Moment hierarchy for the spin-1/2 XYZ model in a field on a six-coordinated tetragonal net, J = (1, 0.6), η = 0.8, Δ = 0.4, h = 1.2

Spins 1/2 with Pauli matrices X, Y, Z sit on an infinite six-coordinated tetragonal net. Its 3D cell has four sites (A1 to A4), and A1(0,0,1) is A1 shifted by (0,0,1) cells. Each cell's twelve bonds form two symmetry classes:
class 1, J₁ = 1: A1–A1(0,0,1), A2–A2(0,0,1), A3–A3(0,0,1), A4–A4(0,0,1) (making chains)
class 2, J₂ = 0.6: A1–A2, A1–A2(0,1,2), A1–A3, A1–A3(1,0,1), A2–A4, A2–A4(1,0,−2), A3–A4, A3–A4(0,1,−1) (making separate nets)
H = Σ J (XᵢXⱼ + η YᵢYⱼ + Δ ZᵢZⱼ) − h Σ Zᵢ counts each bond once, with η = 0.8, Δ = 0.4 and h = 1.2. Bound the ground-state energy per site, e.

Bounds and proved ranges are rounded outwards (lower ends down, upper ends up). Gaps and percentages come from the printed numbers.

Let x₁, x₂ be the means of ⟨XX⟩ over each class, y₁, y₂ those of ⟨YY⟩ over each class, z₁, z₂ those of ⟨ZZ⟩ over each class and m that of ⟨Z⟩ over the sites. Then e = x₁ + 1.2 x₂ + 0.8 y₁ + 0.96 y₂ + 0.4 z₁ + 0.48 z₂ − 1.2 m. Squares give a first bound. Products are symmetrized, so that anticommuting strings cancel, and a string outside H is bounded by ±1.
Call A1 site 0 and A1(0,0,1), A1(0,0,−1), A2, A3, A3(1,0,1), A2(0,1,2) sites 1 to 6, with T₁ = X₀X₁+X₀X₂, T₂ = X₀X₃+X₀X₄+X₀X₅+X₀X₆, T₃ = Y₀Y₁+Y₀Y₂, T₄ = Y₀Y₃+Y₀Y₄+Y₀Y₅+Y₀Y₆, T₅ = Z₀Z₁+Z₀Z₂, T₆ = Z₀Z₃+Z₀Z₄+Z₀Z₅+Z₀Z₆ and T₇ = Z₀. For V = −3.52 − 0.56 T₁ − 0.33 T₂ − 0.45 T₃ − 0.27 T₄ − 0.25 T₅ − 0.15 T₆ + T₇,
  0 ≤ V² = 12.3904 + 3.9424 T₁ + 2.3232 T₂ + 3.168 T₃ + 1.9008 T₄ + 1.76 T₅ + 1.056 T₆ − 7.04 T₇ + 0.3136 T₁² + 0.3696 T₁T₂ + 0.504 T₁T₃ + 0.3024 T₁T₄ + 0.28 T₁T₅ + 0.168 T₁T₆ − 1.12 T₁T₇ + 0.1089 T₂² + 0.297 T₂T₃ + 0.1782 T₂T₄ + 0.165 T₂T₅ + 0.099 T₂T₆ − 0.66 T₂T₇ + 0.2025 T₃² + 0.243 T₃T₄ + 0.225 T₃T₅ + 0.135 T₃T₆ − 0.9 T₃T₇ + 0.0729 T₄² + 0.135 T₄T₅ + 0.081 T₄T₆ − 0.54 T₄T₇ + 0.0625 T₅² + 0.075 T₅T₆ − 0.5 T₅T₇ + 0.0225 T₆² − 0.3 T₆T₇ + T₇².
On average T₁ = 2x₁, T₂ = 4x₂, T₃ = 2y₁, T₄ = 4y₂, T₅ = 2z₁, T₆ = 4z₂, T₇ = m, T₁² ≤ 4, T₁T₂ ≤ 8, T₁T₃ = −2z₁, T₁T₄ = 0, T₁T₅ = −2y₁, T₁T₆ = 0, T₁T₇ = 0, T₂² ≤ 16, T₂T₃ = 0, T₂T₄ = −4z₂, T₂T₅ = 0, T₂T₆ = −4y₂, T₂T₇ = 0, T₃² ≤ 4, T₃T₄ ≤ 8, T₃T₅ = −2x₁, T₃T₆ = 0, T₃T₇ = 0, T₄² ≤ 16, T₄T₅ = 0, T₄T₆ = −4x₂, T₄T₇ = 0, T₅² ≤ 4, T₅T₆ ≤ 8, T₅T₇ = 2m, T₆² ≤ 16, T₆T₇ = 4m and T₇² = 1, so 7.4348 x₁ + 8.9688 x₂ + 5.776 y₁ + 7.2072 y₂ + 2.512 z₁ + 3.5112 z₂ − 9.24 m ≥ −24.4744.
Multiplying by 0.1332 gives e ≥ −3.26 + R, with the remainder R = 0.00969 x₁ + 0.00536 x₂ + 0.03064 y₁ + 0.000001 y₂ + 0.06541 z₁ + 0.01231 z₂ + 0.03077 m (rounded away from zero). Since x₁ ≥ −1, x₂ ≥ −1, y₁ ≥ −1, y₂ ≥ −1, z₁ ≥ −1, z₂ ≥ −1 and m ≥ −1, R ≥ −0.15419. So e ≥ −3.4142.

Any state bounds e from above. These repeat a unit along the given cell vectors, perhaps with commuting or disjoint gates on top, so that interval arithmetic can evaluate them on the infinite lattice.
optimized unit | repeated by | e ≤
16 unentangled spins | (1,1,0) (1,−1,−1) (0,0,2) | −1.8289
16 spins with 48 commuting gates exp(−iθSᶻSᶻ), one a bond, in local axes | (1,1,0) (1,−1,−1) (0,0,2) | −2.0191
one 16-site cluster | (1,1,0) (1,−1,0) (0,0,2) | −1.9388
one 16-site cluster joined by four 4-site gates | (1,1,0) (1,−1,0) (0,0,2) | −2.0250

The matrix ⟨P†Q⟩ over any list of operators is positive semidefinite in every state. A ground state averaged over symmetries keeps its energy, so entries can be equated under translations and 16 point operations, and many vanish or coincide by spin symmetries and time reversal. Optimizing over the remaining entries, or moments, is a semidefinite program, whose dual certificate is verified in interval arithmetic. The list is centred on A1, with 1 included, and reach is the sum of an operator's sites' distances from the centre, in bonds. For example, with A1, A1(0,0,1), A2, A1(0,0,−1) as sites 0 to 3, the matrix's real part includes
P \ Q | X₀ | X₁ | X₂ | iZ₀Y₂ | iZ₀Y₃
X₀ | 1 | x₁ | x₂ | y₂ | y₁
X₁ | x₁ | 1 | ⟨X₁X₂⟩ | 0 | 0
X₂ | x₂ | ⟨X₁X₂⟩ | 1 | −z₂ | 0
iZ₀Y₂ | y₂ | 0 | −z₂ | 1 | ⟨Y₂Y₃⟩
iZ₀Y₃ | y₁ | 0 | 0 | ⟨Y₂Y₃⟩ | 1

rung | operators added (how many) | moments | e ≥ | relative gap to −2.0250 | seconds
1 | X, Y, Z to reach 1 (21); H's own bond strings to reach 1 (18) | 47 | −2.7093 | 34% | <0.1
2 | X, Y, Z to reach 2 (81); H's own bond strings to reach 3 (108) | 1064 | −2.6390 | 30% | 0.7
3 | other Pauli strings on bonds to reach 1 (36) | 1172 | −2.3915 | 18% | 1
4 | X, Y, Z to reach 3 (243); other Pauli strings on bonds to reach 3 (216) | 3328 | −2.3285 | 15% | 13

Starting from rung 3's −2.3915, each group of operators is either dropped or extended by one shell, and the extensions' gains were used to choose rung 4:
operators | e ≥ if dropped | next reach (how many) | moments | e ≥ if extended
X, Y, Z | −2.6864 | 3 (243) | 1986 | −2.3503
H's own bond strings | −2.3965 | not run | – | –
other Pauli strings on bonds | −2.6390 | 3 (216) | 2316 | −2.3575
Dropping X, Y, Z costs most, 0.2949 or 80% of that rung's gap. Of the extensions that were run, that of X, Y, Z gains most, 0.0412 or 11% of that rung's gap.

Rung 4 raises the −3.4142 worked out above to −2.3285, with a separate certificate that isn't printed. So −2.3285 ≤ e ≤ −2.0250, which is 0.1961 to 0.4996 below the unentangled state's −1.8289. Diagonalizing 16 sites with periods (1,0,0) (0,1,0) (0,0,4) gives an uncertified −1.9976, which the upper bound rules out for the infinite lattice. Minimizing and maximizing a mean under rung 3 and e ≤ −2.0250 bounds it too.
symmetry-averaged mean | rung 4, uncertified | best trial state | proved range
x₁ | −0.761 | −0.651 | −0.992 to −0.087
x₂ | −0.701 | −0.384 | −0.962 to −0.025
y₁ | −0.278 | −0.448 | not run
y₂ | −0.182 | −0.239 | not run
z₁ | −0.172 | −0.192 | not run
z₂ | −0.081 | −0.032 | not run
m | 0.184 | 0.195 | −0.153 to 0.518
XX on A1–A2(0,0,1) (2 steps) | 0.494 | not run | −0.237 to 0.706
XX on A1–A1(0,0,2) (2 steps) | 0.533 | not run | −0.625 to 0.990
XX on A1–A2(0,1,0) (3 steps) | −0.211 | not run | −0.869 to 0.677
XX on A1–A4(1,0,0) (3 steps) | −0.156 | not run | not run
XX on A1–A4(0,0,2) (4 steps) | 0.529 | not run | not run

At other values of h, rung 3 and a state with commuting gates, its repeating unit and angles chosen afresh for each row, give these bounds, beside some of the rung's uncertified means:
h | e ≥ | e ≤ | relative gap | m | XX on A1–A2(0,0,1)
0.45 | −2.3056 | −1.9193 | 20% | 0.06 | 0.47
0.7 | −2.3247 | −1.9423 | 20% | 0.10 | 0.47
0.95 | −2.3533 | −1.9755 | 19% | 0.13 | 0.47
1.45 | −2.4394 | −2.0731 | 18% | 0.21 | 0.46
1.7 | −2.4972 | −2.1379 | 17% | 0.25 | 0.45
2.2 | −2.6440 | −2.3006 | 15% | 0.34 | 0.44